Moment hierarchy for the spin-2 Heisenberg model on the bilayer ruby lattice, J = (−1, 1, −0.4)

Spins 2 sit on the infinite bilayer ruby lattice. Its 2D cell has twelve sites (A1 to A12), and A4(0,1) is A4 shifted by (0,1) cells. Each cell's 30 bonds form three symmetry classes:
class 1, J₁ = −1: A1–A3, A1–A9, A2–A4, A2–A5, A3–A9, A4–A5, A6–A8, A6–A12, A7–A10, A7–A11, A8–A12, A10–A11 (in a layer, making triangles)
class 2, J₂ = 1: A1–A2, A1–A4(0,1), A2–A9(−1,0), A3–A4(1,0), A3–A5, A5–A9(0,−1), A6–A10(1,0), A6–A11, A7–A8, A7–A12(−1,0), A8–A10(0,1), A11–A12(0,−1) (in a layer, making hexagons)
class 3, J₃ = −0.4: A1–A8, A2–A7, A3–A6, A4–A10, A5–A11, A9–A12 (rungs, making dimers)
H = Σ J Sᵢ·Sⱼ counts each bond once, with ħ = 1. Bound the ground-state energy per site, e.

Bounds and proved ranges are rounded outwards (lower ends down, upper ends up), and a tiny safety margin can shift even round values. Gaps and percentages come from the printed numbers.

Let c₁, c₂, c₃ be the means of ⟨S·S⟩ over each class. Then e = −c₁ + c₂ − 0.2 c₃. Adding angular momenta shows −c₁ ≥ −4 on a bond, −c₃ ≥ −4 on a bond and 2c₂ ≥ −10 on a two-arm star (A1, A2, A4(0,1)). Multiplying by 1, 0.2 and 0.5 and summing gives e ≥ −9.8000.

Any state bounds e from above. These repeat a unit along the given cell vectors, perhaps with commuting or disjoint gates on top, so that interval arithmetic can evaluate them on the infinite lattice.
optimized unit | repeated by | e ≤
twelve unentangled spins | (1,0) (0,1) | −8.8 + 10⁻⁶
twelve spins with 30 commuting gates exp(−iθSᶻSᶻ), one a bond, in local axes | (1,0) (0,1) | −9.0377
two 6-site clusters | (1,0) (0,1) | −9.0475
four 6-site clusters joined by ten 2-site gates | (1,0) (1,−2) | −9.0475

The matrix ⟨P†Q⟩ over any list of operators is positive semidefinite in every state. A ground state averaged over symmetries keeps its energy, so entries can be equated under translations and 24 point operations, and many vanish or coincide by spin symmetries and time reversal. Optimizing over the remaining entries, or moments, is a semidefinite program, whose dual certificate is verified in interval arithmetic. The list is centred on A1, with 1 included, and reach is the sum of an operator's sites' distances from the centre, in bonds. For example, with A1, A3, A2 as sites 0 to 2, the matrix's real part, summed over components, includes
P \ Q | S₀ | S₁ | S₂ | iS₀×S₁ | iS₀×S₂
S₀ | 6 | c₁ | c₂ | −c₁ | −c₂
S₁ | c₁ | 6 | ⟨S₁·S₂⟩ | c₁ | 0
S₂ | c₂ | ⟨S₁·S₂⟩ | 6 | 0 | c₂
iS₀×S₁ | −c₁ | c₁ | 0 | 36 − c₁ − ⟨(S₀·S₁)²⟩ | 6⟨S₁·S₂⟩ − Re⟨(S₀·S₁)(S₀·S₂)⟩
iS₀×S₂ | −c₂ | 0 | c₂ | 6⟨S₁·S₂⟩ − Re⟨(S₀·S₁)(S₀·S₂)⟩ | 36 − c₂ − ⟨(S₀·S₂)²⟩

rung | operators added (how many) | moments | e ≥ | relative gap to −9.0475 | uncertified c₁, c₂, c₃ | seconds
1 | Sᵢ to reach 1 (6) | 8 | −13.2001 | 46% | 6.00, −6.00, 6.00 | <0.1
2 | Sᵢ to reach 3 (38) | 53 | −13.2001 | 46% | 6.00, −6.00, 6.00 | <0.1
3 | Sᵢ·Sⱼ on bonds to reach 3 (24) | 123 | −13.2001 | 46% | 6.00, −6.00, 6.00 | <0.1
4 | Sᵢ×Sⱼ on bonds to reach 5 (62) | 465 | −9.2243 | 2.0% | 3.92, −4.53, 3.87 | 0.3
5 | rank-2 SᵢSⱼ on bonds to reach 3 (24) | 465 | −9.2243 | 2.0% | 3.92, −4.53, 3.87 | 0.3
6 | products of spins two steps apart to reach 2 (63) | 1207 | −9.1511 | 1.1% | 3.90, −4.48, 3.85 | 2
7 | three-spin products to reach 2 (40) | 1392 | −9.1435 | 1.1% | 3.90, −4.47, 3.85 | 2
8 | Sᵢ to reach 6 (146); Sᵢ·Sⱼ on bonds to reach 4 (28); rank-2 SᵢSⱼ on bonds to reach 4 (28); products of spins two steps apart to reach 3 (87); three-spin products to reach 3 (112) | 4441 | −9.1184 | 0.78% | 3.90, −4.45, 3.85 | 35
Rank 2 is the symmetric traceless part of the tensor product, and pairs two steps apart get all three products. Three-spin products live on connected triples, as Sᵢ(Sⱼ·Sₖ) and Sᵢ·(Sⱼ×Sₖ). The levels of a bond require −c₁ ≥ −4, but rungs 1, 2 and 3 have −6.00, −6.00 and −6.00. Rung 4 has −3.92.

Starting from rung 7's −9.1435, each group of operators is either dropped or extended by one shell, and the extensions' gains were used to choose rung 8:
operators | e ≥ if dropped | next reach (how many) | moments | e ≥ if extended
Sᵢ | −9.2010 | 4 (66) | 1824 | −9.1317
Sᵢ·Sⱼ on bonds | −9.1489 | 4 (28) | 1419 | −9.1435
Sᵢ×Sⱼ on bonds | −9.2056 | 6 (69) | 1493 | −9.1434
rank-2 SᵢSⱼ on bonds | −9.1435 | 4 (28) | 1419 | −9.1435
products of spins two steps apart | −9.1644 | 3 (87) | 1549 | −9.1428
three-spin products | −9.1511 | 3 (112) | 2364 | −9.1399
Dropping Sᵢ×Sⱼ on bonds costs most, 0.0621 or 65% of that rung's gap. Of the extensions that were run, that of Sᵢ gains most, 0.0118 or 12% of that rung's gap.

Rung 8 raises the −9.8000 worked out above to −9.1184, with a separate certificate that isn't printed. So −9.1184 ≤ e ≤ −9.0475, which is 0.2475 to 0.3184 below the unentangled state's −8.8. Quantum Monte Carlo on 768 sites at temperature 1/20 gives an uncertified −9.0998 ± 0.0018, 26% of the way from the lower bound to the upper. Minimizing and maximizing a mean under rung 7 and e ≤ −9.0475 bounds it too.
symmetry-averaged mean | rung 8, uncertified | best trial state | proved range
c₁ | 3.899 | 3.874 | 3.690 to 3.993
c₂ | −4.450 | −4.399 | −4.619 to −4.262
c₃ | 3.848 | 3.874 | 3.269 to 3.998
S·S on A1–A6 (2 steps) | 3.830 | not run | 3.242 to 3.986
S·S on A1–A5 (2 steps) | −4.013 | not run | −4.304 to −3.680
S·S on A1–A11 (3 steps) | −3.869 | not run | −4.258 to −3.202
S·S on A1–A10 (3 steps) | −3.852 | not run | not run
S·S on A1–A11(1,0) (4 steps) | −3.826 | not run | not run

At other values of J₃, rung 7 and a state with commuting gates, its repeating unit and angles chosen afresh for each row, give these bounds, beside the rung's uncertified means:
J₃ | e ≥ | e ≤ | relative gap | c₁ | c₂ | c₃ | S·S on A1–A6
−1 | −10.3114 | −10.2084 | 1.0% | 3.92 | −4.43 | 3.92 | 3.89
−0.8 | −9.9200 | −9.7904 | 1.3% | 3.91 | −4.45 | 3.91 | 3.88
−0.6 | −9.5304 | −9.4271 | 1.1% | 3.91 | −4.46 | 3.88 | 3.86
−0.2 | −8.7606 | −8.6494 | 1.3% | 3.89 | −4.49 | 3.80 | 3.80
0 | −8.3986 | −8.2623 | 1.6% | 3.88 | −4.52 | 0.0004 | 0.0004
0.4 | −9.1657 | −9.0558 | 1.2% | 3.89 | −4.45 | −4.09 | −3.92